Ising model on the two-sublattice honeycomb lattice, with J₁, J₂′ and J₄

The infinite two-sublattice honeycomb lattice consists of the integer points (x, y) with x − y ≡ 1 (type A) or 2 (type B) mod 3, with metric R² = x² + xy + y². Each site has a spin σ = ±1, and H = Σ J σᵢσⱼ, counting each pair once, with couplings labelled by symmetry class.

class | R² | example | pairs per site
1 | 1 | (1,0) to (0,1), A–B | 3/2
2′ | 3 | (2,0) to (0,1), B–B | 3/2
4 | 7 | (−2,0) to (0,1), A–B | 3

Bound the ground-state energy per site, E₀, for (J₁, J₂′, J₄) = (5, 5, −1), (−4, 4, 1), (−2, 1, 1), (3, −1, −1) and (−4, 1, 1).

With spatial averages C = ⟨σᵢσⱼ⟩, the energy per site is E = (3/2)J₁C₁ + (3/2)J₂′C₂′ + 3J₄C₄. An inequality that holds in every state of a small cluster can be averaged over all the cluster's symmetry images. That makes it a linear constraint on these moments in any configuration, periodic or not. Below, a, b, c, … are the values on a cluster's sites, in order, and brackets give the classes of their pairs. Each step adds a constraint that the last optimum violates, and minimizes E again. The steps were picked from a wider search, with the final certificate known.

For (5, 5, −1), E = (15/2)C₁ + (15/2)C₂′ − 3C₄. Term by term, E ≥ −18 at the moments (C₁, C₂′, C₄) = (−1, −1, 1).
On the triangle a (1,0), b (2,0), c (0,1) [ab, ac in class 1; bc in 2′], ⟨(a+b+c)²⟩ = 3 + 4C₁ + 2C₂′ ≥ 1, as the sum is odd, so L₁ = 1 + 2C₁ + C₂′ ≥ 0. It was −2 at the last optimum; now linear programming gives E ≥ −21/2 at (0, −1, 1).
On the triangle a (2,0), b (0,1), c (1,3) [ab in 2′; ac, bc in 4], (a+b−c)² ≥ 1 gives L₂ = 1 + C₂′ − 2C₄ ≥ 0. It was −2; now E ≥ −15/2 at (0, −1, 0).
On (1,−1), (2,0), (0,1) [all pairs in class 2′], (a+b+c)² ≥ 1 gives L₃ = 1 + 3C₂′ ≥ 0. It was −2; now E ≥ −6 at (−1/3, −1/3, 1/3).
The certificate is E + 6 = (15/4)L₁ + (3/2)L₂ + (3/4)L₃, in which no term is negative. From above, a search of periodic cells suggests σ = −1 only where 4x − y ≡ 1, 2, 4, 11 mod 12 (8-site cell). Per cell 8 of 12, 8 of 12 and 8 of 24 pairs are antiparallel, which matches the optimum, so E₀ = −6.
Relative to the ordering energy (a uniformly random configuration’s energy minus this one’s), 6, the gap went 200%, 75%, 25%, 0, and dropping one constraint reopens it to 83% (L₁), 33% (L₂) or 25% (L₃). For general couplings the multipliers are 3J₁/4 on L₁, −3J₄/2 on L₂ and (2J₂′ + 2J₄ − J₁)/4 on L₃. Varying J₂′ alone, the proof holds for J₂′ ≥ 7/2. Below 7/2 the structure is beaten by σ = −1 only where 4x − y ≡ 1, 2, 4, 8, 11, 14, 16 mod 21 (14-site √7×√7 cell), with moments (−3/7, −1/7, 3/7).

For (−4, 4, 1), E = −6C₁ + 6C₂′ + 3C₄. With L₁ to L₃, E ≥ −11 at (1, −1/3, −1).
On the sites of L₁, (b+c−a)² ≥ 1 gives L₄ = 1 − 2C₁ + C₂′ ≥ 0. It was −4/3; now E ≥ −7 at (1/3, −1/3, −1).
On the sites of L₂, (a+b+c)² ≥ 1 gives L₅ = 1 + C₂′ + 2C₄ ≥ 0. It was −4/3; now E ≥ −5 at (1/3, −1/3, −1/3).
The certificate is E + 5 = (1/2)L₃ + 3L₄ + (3/2)L₅. Take σ = −1 only where y ≡ 0, 1 mod 4 (8-site cell). Per cell 4 of 12, 8 of 12 and 16 of 24 pairs are antiparallel, which matches the optimum, so E₀ = −5.
Relative to the ordering energy, 5, the gap went 120%, 40%, 0, and dropping one constraint reopens it to 20% (L₃), 80% (L₄) or 40% (L₅). As C₄ = −1/3 − (1/6)L₃ + (1/2)L₅, any configuration within ε of E₀ has −1/3 − (1/3)ε ≤ C₄ ≤ −1/3 + (1/3)ε.

For (−2, 1, 1), E = −3C₁ + (3/2)C₂′ + 3C₄. With L₁ to L₅, E ≥ −9/2 at (1, 1, −1).
On (−1,0), (0,1), (0,2) [bc in 1; ab in 2′; ac in 4], (a−b+c)² ≥ 1 gives L₆ = 1 − C₁ − C₂′ + C₄ ≥ 0. It was −2; now E ≥ −3 at (1/2, 0, −1/2).
On a (0,−1), b (1,−1), c (−1,0), d (1,0), e (2,0), f (−1,1), g (0,1), k (−2,2), l (0,2), add these lines, whose means follow the arrows:
  −2(ab + ac + de + dg + fg + fk + gl) − 3(bd + cf) → −20C₁
  4bc + 2(be + ck) − 2(eg + gk) → 4C₂′
  4(bl + cl) + 2(ae + ak + dk + ef) → 16C₄
  ad + af − (dl + fl) → 0, in a further class 2, with R² = 3
  2(el + kl) − (bf + cd) − 2ag → 0, in a further class 3, with R² = 4
Over 2⁹ states the least sum is −16, so L₇ = 4 − 5C₁ + C₂′ + 4C₄ ≥ 0. It was −1/2; now E ≥ −39/14 at (3/7, −1/7, −3/7).
The certificate is E + 39/14 = (3/7)L₄ + (9/14)L₅ + (3/7)L₇. Take σ = +1 only where 4x − y ≡ 1, 2, 5, 7, 10, 11 mod 21 (14-site √7×√7 cell). Per cell 6 of 21, 12 of 21 and 30 of 42 pairs are antiparallel, which matches the optimum, so E₀ = −39/14.
Relative to the ordering energy, 39/14, the gap went 62%, 7.7%, 0, and dropping one constraint reopens it to 4.1% (L₄), 18% (L₅) or 7.7% (L₇). The simpler choice of σ = −1 only where y ≡ 0, 1 mod 4 (8-site cell) has moments (1/3, −1/3, −1/3), so the certificate's nonzero term is L₇ = 2/3, and it lies (3/7)·(2/3) = 2/7 above the lower bound.

For (3, −1, −1), E = (9/2)C₁ − (3/2)C₂′ − 3C₄. With L₁ to L₇, E ≥ −9 at (−1, 1, 1).
On the sites of L₆, (b+c−a)² ≥ 1 gives L₈ = 1 + C₁ − C₂′ − C₄ ≥ 0. It was −2; now E ≥ −15/4 at (−1/2, 0, 1/2).
On the sites of L₇, add:
  3(bd + cf) + 2(ab + ac + de + dg + fg + fk + gl) → 20C₁
  4bc + 2(be + ck) − 2(eg + gk) → 4C₂′
  −2(ae + ak + dk + ef) − 4(bl + cl) → −16C₄
  ad + af − (dl + fl) → 0, in class 2
  2ag + bf + cd − 2(el + kl) → 0, in class 3
Over 2⁹ states the least sum is −16, so L₉ = 4 + 5C₁ + C₂′ − 4C₄ ≥ 0. It was −1/2; now E ≥ −11/3 at (−5/9, 1/9, 1/3).
The certificate is E + 11/3 = (2/3)L₁ + (7/3)L₈ + (1/6)L₉. Take σ = −1 only at (0,−1), (1,0), (2,0), (−1,1), (1,2), (0,4), with periods (3,−3), (3,3) (12-site cell). Per cell 14 of 18, 8 of 18 and 12 of 36 pairs are antiparallel, which matches the optimum, so E₀ = −11/3.
Relative to the ordering energy, 11/3, the gap went 145%, 2.3%, 0, and dropping one constraint reopens it to 15% (L₁), 64% (L₈) or 2.3% (L₉). As C₁ = −5/9 + (5/9)L₁ + (4/9)L₈ − (1/9)L₉, any configuration within ε of E₀ has −5/9 − (2/3)ε ≤ C₁ ≤ −5/9 + (5/6)ε.

For (−4, 1, 1), E = −6C₁ + (3/2)C₂′ + 3C₄. With L₁ to L₉, E ≥ −25/6 at (5/9, 1/9, −1/3).
The certificate is E + 25/6 = (7/6)L₄ + (1/3)L₆ + (2/3)L₇. Take σ = −1 only where x + y ≡ 0, 1, 2 mod 6 (12-site cell). Per cell 4 of 18, 8 of 18 and 24 of 36 pairs are antiparallel, which matches the optimum, so E₀ = −25/6.
Relative to the ordering energy, 25/6, dropping one constraint reopens the gap to 32% (L₄), 8.0% (L₆) or 8.0% (L₇). For general couplings the multipliers are (−5J₁ − J₂′ − 12J₄)/6 on L₄, (−2J₁ − 4J₂′ − 3J₄)/3 on L₆ and (J₁ + 2J₂′ + 6J₄)/6 on L₇. Varying J₄ alone, the proof holds for 1/3 ≤ J₄ ≤ 4/3. Below 1/3 the structure is beaten by σ = +1 everywhere, with moments (1, 1, 1). Above 4/3 it is beaten by σ = +1 only where 4x − y ≡ 1, 2, 5, 7, 10, 11 mod 21 (14-site √7×√7 cell), with moments (3/7, −1/7, −3/7).

The searches whose results were kept took 0.9 s.